Is Seidl's plan optimal for three electrons with a softened Coulomb repulsion?

On a continuous line, the unit cells from x = 0 to 11 have constant densities ρ = A 0.75, B 0.55, C 0.45, D 0.35, E 0.25, F 0.2, G 0.15, H 0.1, J 0.1, K 0.05, L 0.05. Pairs at distance d repel with w = 1/√(d² + 42.25). V is the least mean repulsion of any plan, a joint distribution of the 3 positions with density ρ.

Bounds on V are rounded outwards (lower ones down, upper ones up), and percentages come from the printed numbers. Numbers after “at least” are rounded down, and those after “within” up, as is the constant κ.

With ∫xρ = 9.35 and ∫x²ρ = 49.10, the mean d² of a pair is at most (49.10 − 87.42/3) ≈ 20.0, which would need a fixed centre of mass. As w is falling and convex in d², V ≥ 0.380.

The running totals of ρ are 0.75, 1.3, 1.75, 2.1, 2.35, 2.55, 2.7, 2.8, 2.9, 2.95, 3. Seidl's plan puts particles where they reach t, t + 1 and t + 2, for t uniform in (0, 1), moving linearly through
t | positions | repulsion, at the unrounded positions
0 | 0, 1.45, 3.71 | 0.429
0.1 | 0.13, 1.64, 4 | 0.427
0.3 | 0.4, 2, 4.8 | 0.418
0.35 | 0.47, 2.11, 5 | 0.416
0.55 | 0.73, 2.56, 6 | 0.404
0.7 | 0.93, 2.89, 7 | 0.390
0.75 | 1, 3, 7.5 | 0.382
0.8 | 1.09, 3.14, 8 | 0.375
0.9 | 1.27, 3.43, 9 | 0.362
0.95 | 1.36, 3.57, 10 | 0.348
1 | 1.45, 3.71, 11 | 0.334
Integrating over t gives V ≤ 0.39946301. The plan would be optimal if w were convex in d, but w is concave below d ≈ 4.60. The tangent at d = 8.27 stays under w down to 0, and using it on that stretch makes w convex and gives V ≥ 0.38329768. The two differ because neighbours come within 1.46.

A plan on cell centres becomes a continuous one, with the same distances, when all particles slide together across their cells. This one gives V ≤ 0.39755:
probability | cells | d | repulsion, rounded
0.05 | ABG | 1, 6, 5 | 0.15206 + 0.11305 + 0.12194 = 0.38705
0.1 | ACE | 2, 4, 2 | 0.14704 + 0.13102 + 0.14704 = 0.42510
0.2 | ACF | 2, 5, 3 | 0.14704 + 0.12194 + 0.13969 = 0.40867
0.1 | ACG | 2, 6, 4 | 0.14704 + 0.11305 + 0.13102 = 0.39111
0.05 | ACH | 2, 7, 5 | 0.14704 + 0.10468 + 0.12194 = 0.37366
0.1 | ADD | 3, 3, 0 | 0.13969 + 0.13969 + 0.15385 = 0.43323
0.15 | ADE | 3, 4, 1 | 0.13969 + 0.13102 + 0.15206 = 0.42277
0.05 | BBH | 0, 6, 6 | 0.15385 + 0.11305 + 0.11305 = 0.37995
0.1 | BBJ | 0, 7, 7 | 0.15385 + 0.10468 + 0.10468 = 0.36321
0.05 | BBK | 0, 8, 8 | 0.15385 + 0.09701 + 0.09701 = 0.34787
0.05 | BBL | 0, 9, 9 | 0.15385 + 0.09008 + 0.09008 = 0.33401

For a lower bound, take any plan and round each coordinate up or down at random, independently and without bias, to a mesh of spacing h. That adds a variance of h²/6 on average, so if w″ ≤ κ the repulsion rises by at most κh²/6 for each pair, or κh²/2 in all. Here w″ peaks at d² = 63.375, and κ = 0.000737 suffices. Whatever the plan, each cell's weight goes equally to its ends, giving node occupations m. So for any potential u on the nodes, the rounded plan costs at least the mesh bound, Σmu + min(repulsion − Σu), minimized over all their configurations. For h = 1, with an optimal u rounded:
x = 0, 1, 2, 3, 4, 5, 6, 7, 8, 9, 10, 11: m = 0.375, 0.65, 0.5, 0.4, 0.3, 0.225, 0.175, 0.125, 0.1, 0.075, 0.05, 0.025; u = 0.09179, 0.10781, 0.1151, 0.11776, 0.11088, 0.09679, 0.07978, 0.0618, 0.04454, 0.02851, 0.0139, 0
Rounded down, Σmu is 0.293167 and the minimum is 0.102330, with particles at 1, 1 and 6.

Finer meshes, with upper bounds from sliding plans across cells of side h (the best of which stands for V in gap/V), give
h | nodes | mesh bound | κh²/2, rounded up | V ≥ | V ≤ | gap/V | time
1 | 12 | 0.39549 | 0.00037 | 0.39512 | 0.39755 | 0.61% | 0.02 s
1/2 | 23 | 0.39626 | 0.00010 | 0.39616 | 0.39680 | 0.16% | 0.01 s
1/4 | 45 | 0.396469 | 0.000024 | 0.396445 | 0.396596 | 0.038% | 0.04 s
1/8 | 89 | 0.396520 | 0.000006 | 0.396514 | 0.396552 | 0.0096% | 0.1 s
1/16 | 177 | 0.3965329 | 0.0000015 | 0.3965314 | 0.3965407 | 0.0023% | 0.5 s
1/32 | 353 | 0.39653601 | 0.00000036 | 0.39653565 | 0.39653797 | 0.00059% | 3 s

In the finest mesh plan, particles can coincide, and the centre of mass has variance 0.36, against 0.96 in Seidl's. A particle's mean distance to its nearest neighbour, by its cell, is (uncertified)
cell | A | B | C | D | E | F | G | H | J | K | L
Seidl's plan | 1.69 | 1.80 | 1.80 | 2.18 | 2.63 | 3.17 | 3.78 | 4.49 | 5.21 | 6.00 | 6.86
mesh plan | 2.20 | 0.60 | 1.70 | 0.63 | 1.42 | 3.00 | 4.54 | 5.85 | 6.86 | 7.29 | 8.06

The best of these bounds are 0.39653565 ≤ V ≤ 0.39653797, so Seidl's plan is too high by at least 0.73%. Changing the range in w = 1/√(d² + s), and taking the better of the mesh h = 1/16 and the bounds from Seidl's plan:
s | V ≥ | V ≤ | Seidl's plan | which is
4 | 0.80139 | 0.80150 | 0.80150 | within 0.014%, but not proved optimal
16 | 0.5607320 | 0.5607574 | 0.5633936 | too high by at least 0.47%
110.25 | 0.266043 | 0.266046 | 0.267484 | too high by at least 0.54%
380.25 | 0.15020 | 0.15022 | 0.15061 | too high by at least 0.25%